Forces and potentials from energy bounds for ¹Σg⁺ and ³Σu⁺ in He₂H₂⁴⁺ (line, R = 2.5 bohr)

Two electrons move in the continuum around fixed nuclei: He(1), H(1), H(2) and He(2) lie on a line in that order, with spacing R, where R = 2.5. In atomic units Ĥ = h₁ + h₂ + 1/r₁₂, with h = −∇²/2 − 2/r_He(1) − 1/r_H(1) − 1/r_H(2) − 2/r_He(2). Energies omit the nuclear repulsion, 1/2.5 + 2·2/2.5 + 2·2/5 + 4/7.5 ≈ 3.333. The point group is D∞h, of whose rotations about the z axis only multiples of 45° are used to sort the states. In each of the sectors ¹Σg⁺ (totally symmetric) and ³Σu⁺ (transforming like z), the levels are E₀ ≤ E₁ ≤ …, with each multiplet counted once. What does an enclosure of E₀ prove about the exact state?

Bounds are rounded outwards (lower ones and ρ down, upper ones up), and the factor 2λ + 2c − s is rounded up. Relative widths come from the printed numbers.

Certified lower bounds on the levels of h include −2.8811 (1σg), −2.8806 (1σu), −2.1130 (2σg) and −1.8756 (2σu). Their sums bound the levels of Ĥ, as the repulsion is positive. Bazley's projection, 1/r₁₂ ≥ (Q r₁₂ Q)⁻¹ with Q spanned by the pairs of 29 orbitals, restores part of it:

sector | some low configurations without repulsion | Bazley's E₀ ≥ | Bazley's E₁ ≥
¹Σg⁺ | (1σg)² −5.7622, (1σu)² −5.7612, 1σg 2σg −4.9941 | −5.6253 | −4.8311
³Σu⁺ | 1σg 1σu −5.7617, 1σu 2σg −4.9936, 1σg 2σu −4.7567 | −5.6253 | −4.7380

A normalized ψ of K correlated Gaussians has λ = ⟨Ĥ⟩ and r = (Ĥ − λ)ψ. Even with half its kinetic energy, h is certified to stay above −6.7. So with T the electrons' kinetic energy and any s > 0, Ĥ + c ≥ (T + s)/2 for c = 13.4 + s/2. Given ρ ≤ E₁ and μ ≥ ⟨r|(Ĥ + c)⁻¹|r⟩, the weighted Temple inequality bounds λ − E₀ by ε = μ(ρ + c)/(ρ − λ). Where Bazley's bound on E₀ is closer, ε is the distance to that. The part χ of ψ orthogonal to the exact state lies above ρ and has ⟨χ|Ĥ − E₀|χ⟩ ≤ ε, so ‖χ‖² ≤ b = ε/(ρ − λ) and ⟨χ|T|χ⟩ ≤ τ = 2ε + (2λ + 2c − s)b. By hydrogen's inequality ⟨χ|1/r|χ⟩ ≤ ‖χ‖‖∇χ‖, its 1/r₁₂ is at most √(bτ), and its Σ1/r over both electrons twice that. For an operator A ≥ 0, √⟨A⟩ obeys the triangle inequality, so the exact mean lies between the two values (√⟨ψ|A|ψ⟩ ± √⟨χ|A|χ⟩)², once the larger is divided by 1 − b. Each step is rounded outwards, with μ covering the rounding of λ, and each ± has one more unit in its last digit for the rounding of the root before it.

¹Σg⁺ has ρ = −4.832, s = 5 and c = 15.9. Some smaller bases give:

K | λ | μ | ε | b | τ | √(T in ψ) ± √τ | exact T
16 | −5.6179 | 0.00103 | 0.0074 | 0.00942 | 0.162 | 1.984 ± 0.404 | [2.4, 5.8]
32 | −5.61833 | 0.000102 | 0.00144 | 0.00184 | 0.0316 | 1.983 ± 0.179 | [3.2, 4.7]
64 | −5.618374 | 7.36×10⁻⁶ | 0.000104 | 0.000133 | 0.00228 | 1.9834 ± 0.0479 | [3.74, 4.13]

At K = 128 (26 s), λ = −5.61837693 and μ = 5.42×10⁻⁷. Rounding up, ε = 0.00000763, b = 0.00000763/0.78637693 = 9.71×10⁻⁶, τ = 2·0.00000763 + 15.57·9.71×10⁻⁶ = 0.000167 and √(bτ) = 4.03×10⁻⁵.

A | mean in ψ | its root ± √(bound in χ) | exact mean | relative width
T | 3.93384 | 1.9834 ± 0.0131 | [3.88, 3.99] | 2.8%
1/r₁₂ | 0.136456 | 0.36940 ± 0.00636 | [0.1317, 0.1412] | 7.0%
Σ1/r_He(1) | 2.111566 | 1.45312 ± 0.00899 | [2.085, 2.138] | 2.5%
Σ1/r_H(1) | 0.621202 | 0.78816 ± 0.00899 | [0.607, 0.636] | 4.7%

³Σu⁺ has ρ = −4.738, s = 5 and c = 15.9. Some smaller bases give:

K | λ | μ | ε | b | τ | √(T in ψ) ± √τ | exact T
16 | −5.6179 | 0.00103 | 0.0074 | 0.00842 | 0.146 | 1.984 ± 0.384 | [2.5, 5.7]
32 | −5.61833 | 9.88×10⁻⁵ | 0.00126 | 0.00144 | 0.0250 | 1.983 ± 0.160 | [3.3, 4.6]
64 | −5.6183740 | 6.81×10⁻⁶ | 0.0000864 | 9.82×10⁻⁵ | 0.00171 | 1.9834 ± 0.0415 | [3.77, 4.11]

At K = 128 (27 s), λ = −5.61837663 and μ = 4.42×10⁻⁷. Rounding up, ε = 0.00000561, b = 0.00000561/0.88037663 = 6.38×10⁻⁶, τ = 2·0.00000561 + 15.57·6.38×10⁻⁶ = 0.000111 and √(bτ) = 2.67×10⁻⁵.

A | mean in ψ | its root ± √(bound in χ) | exact mean | relative width
T | 3.93384 | 1.9834 ± 0.0107 | [3.891, 3.977] | 2.2%
1/r₁₂ | 0.136456 | 0.36940 ± 0.00518 | [0.1326, 0.1404] | 5.7%
Σ1/r_He(1) | 2.111568 | 1.45312 ± 0.00732 | [2.090, 2.133] | 2.0%
Σ1/r_H(1) | 0.621201 | 0.78816 ± 0.00732 | [0.609, 0.633] | 3.9%

The total energy E is E₀ ∈ [λ − ε, λ] plus the centres' own [3.3333, 3.3334]. The virial theorem gives the force on a uniform stretch, −R dE/dR = E + ⟨T⟩:

state | E | E + ⟨T⟩ | dE/dR | the frame tends to
¹Σg⁺ | [−2.2851, −2.2849] | [1.5949, 1.7051] | [−0.683, −0.637] | expand
³Σu⁺ | [−2.2851, −2.2849] | [1.6059, 1.6921] | [−0.677, −0.642] | expand

The exact means are ordered (with overlapping ones in braces) as follows.
T: {¹Σg⁺, ³Σu⁺}
1/r₁₂: {¹Σg⁺, ³Σu⁺}
Σ1/r_He(1): {¹Σg⁺, ³Σu⁺}
Σ1/r_H(1): {¹Σg⁺, ³Σu⁺}